The hyperfine ground state of a trapped electron with 80 nuclei

A spin 1/2, S₁, has H = Σ A S₁·I (model values, MHz) with 6 × ¹⁹F (I = 1/2, A = 60), 6 × ³⁵Cl (I = 3/2, A = 15), 8 × ¹⁹F (I = 1/2, A = 6), 12 × ³⁵Cl (I = 3/2, A = 4), 24 × ³⁹K (I = 3/2, A = 3) and 24 × ³⁹K (I = 3/2, A = 2). Bound the lowest energy E₀.

Bounds are rounded outwards (lower ones down, upper ones up), term by term in the sums for δ. Errors come from the printed bounds.

E₀ is at least the sum of the minima of H's parts, and for spins a ≤ b a dot product lies between −a(b+1) and ab. Nucleus by nucleus, E₀ ≥ −6×60×(1/2)×(1/2 + 1) − 6×15×(1/2)×(3/2 + 1) − 8×6×(1/2)×(1/2 + 1) − 12×4×(1/2)×(3/2 + 1) − 24×3×(1/2)×(3/2 + 1) − 24×2×(1/2)×(3/2 + 1) = −628.5.

Call the groups' total spins S₂ to S₇. A star of bonds has no sign problem, so by Perron–Frobenius the ground state has each at its largest size, K = 6×1/2 = 3 for S₂, 6×3/2 = 9 for S₃, 8×1/2 = 4 for S₄, 12×3/2 = 18 for S₅, 24×3/2 = 36 for S₆ and 24×3/2 = 36 for S₇. Lieb–Mattis gives its total spin, S = |3 + 9 + 4 + 18 + 36 + 36 − 1/2| = 211/2. The collinear state gives E₀ ≤ −(1/2)×(60×3 + 15×9 + 6×4 + 4×18 + 3×36 + 2×36) = −295.5, and group by group E₀ ≥ −60×(1/2)×(3 + 1) − 15×(1/2)×(9 + 1) − 6×(1/2)×(4 + 1) − 4×(1/2)×(18 + 1) − 3×(1/2)×(36 + 1) − 2×(1/2)×(36 + 1) = −340.5.

Slice the couplings into nested layers, each with one coupling to a sum of spins S(…):
  45 S₁·S₂ ≥ −45×(1/2)×(3 + 1) = −90
  9 S₁·S(2,3) ≥ −9×(1/2)×(12 + 1) = −58.5
  2 S₁·S(2,3,4) ≥ −2×(1/2)×(16 + 1) = −17
  S₁·S(2,3,4,5) ≥ −1×(1/2)×(34 + 1) = −17.5
  S₁·S(2…6) ≥ −1×(1/2)×(70 + 1) = −35.5
  2 S₁·S(2…7) ≥ −2×(1/2)×(106 + 1) = −107
So E₀ ≥ −325.5.

For spin 1/2 and A > 0 the ground state has every group up and the central spin down, mixed with single flip-flops. Its energy is −ΣAK/2 − δ, where the secular equation reads δ = Σ A²K/(2ΣAK + 2δ − A). Here 2ΣAK = 1182 and A²K = 60²×3 = 10800, 15²×9 = 2025, 6²×4 = 144, 4²×18 = 288, 3²×36 = 324, 2²×36 = 144. The right side falls with δ, so upper and lower bounds alternate, starting from half the largest A:
  δ ≤ 30 gives δ ≥ 10800/1182 + 2025/1227 + 144/1236 + 288/1238 + 324/1239 + 144/1240 ≥ 9.13 + 1.65 + 0.11 + 0.23 + 0.26 + 0.11 = 11.49
  δ ≥ 11.49 gives δ ≤ 10800/1144.98 + 2025/1189.98 + 144/1198.98 + 288/1200.98 + 324/1201.98 + 144/1202.98 ≤ 9.44 + 1.71 + 0.13 + 0.24 + 0.27 + 0.12 = 11.91
  δ ≤ 11.91 gives δ ≥ 10800/1145.82 + 2025/1190.82 + 144/1199.82 + 288/1201.82 + 324/1202.82 + 144/1203.82 ≥ 9.425 + 1.7 + 0.12 + 0.239 + 0.269 + 0.119 = 11.872
  δ ≥ 11.872 gives δ ≤ 10800/1145.744 + 2025/1190.744 + 144/1199.744 + 288/1201.744 + 324/1202.744 + 144/1203.744 ≤ 9.427 + 1.701 + 0.121 + 0.24 + 0.27 + 0.12 = 11.879
So E₀ ≥ −(1182/4 + 11.879) = −307.379, and E₀ ≤ −307.372.

From above, couple spins of sizes a and b to c (a ⊗ b → c), step by step. In a coupled state Sᵢ acts as gᵢS(X) (projection theorem), with g = 1 at first. Joining X to Y adds the energy G times the product S(X)·S(Y), where G = Σ A gᵢgⱼ over the bonds between them:
  Align S(2,3,4,5) to 34: g = 3/34 for spin 3, 2/17 for spin 4, 9/34 for spin 9 and 9/17 for spin 18.
  Align S(6,7) to 72: g = 1/2.
  S₁ with S(2,3,4,5), 1/2 ⊗ 34 → 67/2: product (1155.75 − 0.75 − 1190)/2 = −17.5, G = 60×(3/34) + 15×(9/34) + 6×(2/17) + 4×(9/17) = 411/34, energy −14385/68; g scales by (0.75 − 17.5)/1155.75 = −1/69 and 70/69.
  S(1…5) with S(6,7), 67/2 ⊗ 72 → 211/2: product (11235.75 − 1155.75 − 5256)/2 = 2412, G = 3×(−1/69)×(1/2) + 2×(−1/69)×(1/2) = −5/138, energy −2010/23.
So E₀ ≤ −14385/68 − 2010/23 < −298.93, with S = 211/2.

Diagonalizing 7 states certifies −307.3755 ≤ E₀ ≤ −307.3754 MHz. Measured from the upper end, and relative to the 11.8754 that it gains below the collinear state, the errors are 2704% for nuclei, 279% for groups, 153% for layers, 0.030% for δ's lower bound on E₀ and 71% for the coupled state. At total Sᶻ = 211/2, ⟨Sᶻ⟩ ≈ −0.480 for S₁, 2.984 for S₂, 8.997 for S₃, 4.000 for S₄, 18.000 for S₅, 36.000 for S₆ and 36.000 for S₇, which add up to it apart from rounding.